Sums of squares for the gap of a qutrit chain with a matrix-product ground state

On an infinite chain with the states |0⟩, |1⟩, |2⟩, Ω has amplitudes ⋯A(s₁)A(s₂)⋯, where
A(0) = [[2,0], [0,2]]
A(1) = [[0,2], [0,0]]
A(2) = [[0,0], [3,0]]
In H = Σhᵢ, each h = P₁ + 3P₂ + 2P₃ + P₄ + P₅ acts on 2 adjacent sites. The P's project on the spans of these orthogonal vectors (squared norms in brackets):
P₁: φ₁ = |11⟩ (1)
P₂: φ₂ = |22⟩ (1)
P₃: φ₃ = 3|00⟩ − 2|12⟩ − 2|21⟩ (17)
P₄: φ₄ = |01⟩ − |10⟩ (2)
P₅: φ₅ = |02⟩ − |20⟩ (2)
Bound the bulk gap Δ.

All bounds are rounded outwards (lower ones down, upper ones up). The percentage width comes from the printed bounds, as does the percentage after “at least”, which is rounded down.

The entries of A(s₁)A(s₂) give the 2-site states that occur in Ω:
(1,1): 4|00⟩ + 6|12⟩
(1,2): 4|01⟩ + 4|10⟩
(2,1): 6|02⟩ + 6|20⟩
(2,2): 4|00⟩ + 6|21⟩
They span 4 of 9 dimensions. Products of length 2 span all 2×2 matrices and 3 sites have exactly 4 zero-energy states. So on any longer stretch those differ only by their end indices, and Ω is the infinite chain's only one.

The transfer map E(X) = ΣA(s)XA(s)ᵀ is [[4,4], [9,4]] on X₁₁,X₂₂ and 4 on X₁₂ (likewise transposed). From (x + 2)(x − 4)²(x − 10) = 0 its top eigenvalue is λ = 10, with left eigenvector L = diag(3, 2) and right R = diag(2, 3). The next in modulus is 4, so the correlation length is 1.09.

Upper bound. Superpose, with phases zˣ = e^(ikx), the states in which site x has B in place of A, where B(0) = 3e₂₁, B(1) = 4e₁₁, B(2) = 0 in matrix units eᵢⱼ. A term of H feels only the copies with B under it, and each φ with N ≠ 0 contributes:
φ | N = ⟨φ|BA + zAB⟩ | weight × tr(N†LNR)/‖φ‖²
φ₁ | 8e₁₂ | 576
φ₃ | (18−6z)e₂₁ | 2880/17 − (1728/17) cos k
φ₄ | (−8+2z)e₁₁ + 6e₂₂ | 312 − 96 cos k
The sum 17976/17 − (3360/17) cos k, over λ²tr(LR) = 1200, is the energy per site: 609/850 at k = 0. Copies 0,1,2,3 sites apart overlap by 11/10, 9/25, 18/125, 36/625, and the Fourier sum of all overlaps is the squared norm per site, 23/10. So Δ ≤ 0.312. The single mode Σₓe^(ikx)(Oₓ − ⟨O⟩)Ω with O = |1⟩⟨0| and k = 0 gives 15/17. Optimizing B on 1, 2, 3, 4, 5 sites (8, 24, 72, 216, 648 parameters, 3 s) gives Δ ≤ 0.312, 0.3009, 0.29958, 0.29945, 0.29944 at k = 0.

A short certificate, checked exactly, is M = 0.5{h₁,h₂} + 0.5{h₂,h₃} + {h₁,h₃} + ΣᵢΣ_P aᵢ(P) g(P) Pᵢ ≥ 0, where h = Σg(P) P:
P | g | a₁, a₂, a₃ | g − Σa
P₁ | 1 | 0.2, 0.35, 0.22 | 0.23
P₂ | 3 | 0.7, 1.4, 0.67 | 0.23
P₃ | 2 | 0.4, 0.95, 0.42 | 0.23
P₄ | 1 | 0.15, 0.4, 0.22 | 0.23
P₅ | 1 | 0.3, 0.1, 0.37 | 0.23
The anticommutators have total weight 1 at each distance up to 2, as in H², and farther terms commute and have products ≥ 0. So the translates of M add up to at most H² − 0.23H, and Δ ≥ 0.23.

Lower bounds. Let εₘ be the least nonzero level of m consecutive terms with open ends. Terms more than 1 apart commute, so their products are ≥ 0, and ‖h‖ ≤ 3. Squaring the block and adding its translates, as Knabe did, then gives Δ ≥ (mεₘ − 3)/(m − 1), which no length below makes positive. Gosset and Mozgunov's weights j(m + 1 − j) on the terms give (28/27)(ε₆ − 9/28) at m = 6. More flexibly, a semidefinite program makes Σᵢⱼhᵢhⱼ/(m − |i − j|) − γΣhᵢ/m + Y⊗1 − 1⊗Y ≥ 0 on the block, where Y acts on the excited states of m − 1 terms, within each class of strings that they connect. Over all translates Y cancels and only distant products are missing, so H² ≥ γH and Δ ≥ γ.
m | largest matrix | εₘ ≥ | Gosset–Mozgunov | unknowns in Y | γ | seconds
2 | 7 | 1/2 | none | 5 | none | 0.02
3 | 19 | 0.4345 | none | 59 | 0.266 | 0.08
4 | 51 | 0.3835 | none | 525 | 0.2970 | 0.4
5 | 141 | 0.3626 | none | 4407 | 0.29909 | 23
6 | 393 | 0.3472 | 0.0267 | – | not run | 0.4

What mattered at m = 4. Each version of that inequality is limited by a worst block state (uncertified), whose products at distance 0, 1, … add up to about the best γ, in units of its energy. With Y = 0 it has 16, 34, 34, 16% of its energy on successive terms, whereas Y forces equal shares.
version | % of its energy in the leading parts of h | products by distance | γ
Y = 0 | P₁: 64, P₄: 29, P₃: 7, the rest: <1 | 1.067, −0.933, 0.043, 0.002 | 0.177
no products beyond distance 1 | P₁: 54, P₄: 30, P₃: 9, P₅: 6, the rest: 1 | 1.100, −0.910 | 0.190
full | P₁: 64, P₄: 28, P₃: 7, the rest: 1 | 1.076, −0.819, 0.039, 0.002 | 0.2970
The best trial state puts 63, <1, 7, 29, 1% of its energy in P₁, P₂, P₃, P₄, P₅.

So 0.29909 ≤ Δ ≤ 0.29944, a width of 0.12% of the upper bound. The level ε₆ exceeds Δ by at least 15%. A ring of 9 sites has gap 0.29933 (uncertified).